Three proposed lower bounds for Tc²²⁺

In atomic units and in the continuum, 21 electrons around a fixed charge 43 have H = Σ (pᵢ²/2 − 43/rᵢ) + Σ 1/rᵢⱼ, with 210 pairs. E is the lowest energy.
Test these claims.
(a) The repulsion is at least the Hartree energy, and so at least its tangent at a cloud with potential 21(1/r − 9.7/(e^(9.7r) − 1)), whose self-energy is below 21²·9.7/7. The screened levels sum to at least −3453.1, so E ≥ −3453.1 − 21²·9.7/7.
(b) Bazley's projection gives a pair a repulsion of at least 688/35, from ⟨r₁₂⟩ = 35/688. With 210 pairs added to the bare shells, E ≥ −(1849/2)·(2 + 8/4 + 11/9) + 210·688/35.
(c) The shells hold 2, 8, 11. Each electron is screened by those in lower shells and by half of the others in its own, so E ≥ −2·42.5²/2 − 8·37.5²/8 − 11·28²/18.

Final and intermediate bounds are rounded outwards (lower ones down, upper ones up) unless marked otherwise, with their coefficients rounded in the safe direction. The gap comes from the printed bounds.

1. A trial state. For this bound, take the filling 1s² 2p⁶ 2s² 3d¹⁰ 3s¹, which needn't be the atom's own. Average over determinants and drop exchange. By Newton's theorem each pair repels by at most ⟨1/r⟩ of its later member, so each subshell sees a point charge Z* and can be hydrogenic. Within a nodeless one there is a further factor 1 − C(4n, 2n)/16ⁿ, at most 5/8 for 1s, 0.73 for 2p and 0.78 for 3d. Some combination of hydrogenic 1s, 2s and 3s is orthogonal to the 1s and 2s already chosen, and serves as 3s with energy at most −Z*²/18; likewise for 2s.
1s²: Z* = 43 − 5/16 = 42.6875, energy −2·42.6875²/2 ≤ −1822
2p⁶: Z* = 43 − 2 − 2.5·0.73 = 39.175, energy −6·39.175²/8 ≤ −1151
2s²: Z* = 43 − 8 − 0.5 = 34.5, energy −2·34.5²/8 ≤ −297
3d¹⁰: Z* = 43 − 10 − 4.5·0.78 = 29.49, energy −10·29.49²/18 ≤ −483
3s¹: Z* = 43 − 20 = 23, energy −23²/18 ≤ −29
The sum gives E ≤ −3782.

2. A bound that holds. The bare shells give −(1849/2)·(2 + 8/4 + 11/9) ≥ −4828. Let v = δ/(e^(δr) − 1). Lowering the centrifugal 1/r² to v² + δv makes −43v solvable (Eckart), with levels −(43/n − nδ/2)²/2 for all ℓ < n. Once n²δ ≥ 86 a level counts as 0, which is higher. Their filled sum is at least
S = −(43 − δ/2)² − 4(43/2 − δ)² − (11/2)(43/3 − 3δ/2)² = −86903/18 + 903δ/2 − 133δ²/8.
A cloud with potential Q(1/r − v) turns p²/2 − 43/r into Q/43 of the screened operator plus 1 − Q/43 of the bare one, and each is filled separately. The kernel (1 − e^(−μr))/r < 1/r is positive definite, and completing its square about a potential u(r)/r with u(0) = 0 gives Σ 1/rᵢⱼ ≥ Σ u(rᵢ)/rᵢ − ½∫(u′² + u″²/μ²)dr − 21μ/2. For u = Q(1 − rv) the integral term is Q²(δ + δ³/(5μ²))(15 − π²)/36, and (15 − π²)/36 < 1/7. The rows show the best Q from a scan of integers, and one other.
Q = 21, μ = 1.3δ: E ≥ (21/43)S − (22/43)·4828 − (441/7 + 441/(35·1.3²) + 21·1.3/2)δ ≥ −4828 + 136.3δ − 8.120δ², at least −4257 for δ = 8.4.
Q = 24, μ = 1.5δ: E ≥ (24/43)S − (19/43)·4828 − (576/7 + 576/(35·1.5²) + 21·1.5/2)δ ≥ −4828 + 146.6δ − 9.280δ², at least −4250 for δ = 7.9.

3. The claims.
(a) comes to about −4064, which the bounds here don't decide. The argument fails. The Hartree energy counts 21²/2 pairs where there are 210, and knows nothing of exchange or correlation. Step 2 pays for that through μ.
(b) comes to −700 (rounded down), and is false: the trial state lies at least 3082 below it. The projection only counts pairs with both electrons in 1s, and at most one of the 210 is there.
(c) comes to −3692 (rounded down), and is false: the trial state lies at least 90 below it. Newton's theorem makes that the most screening, not the least, so the number is an upper bound.

Result: −4250 ≤ E ≤ −3782. The gap is 12.4% of the trial state's total binding, 3782.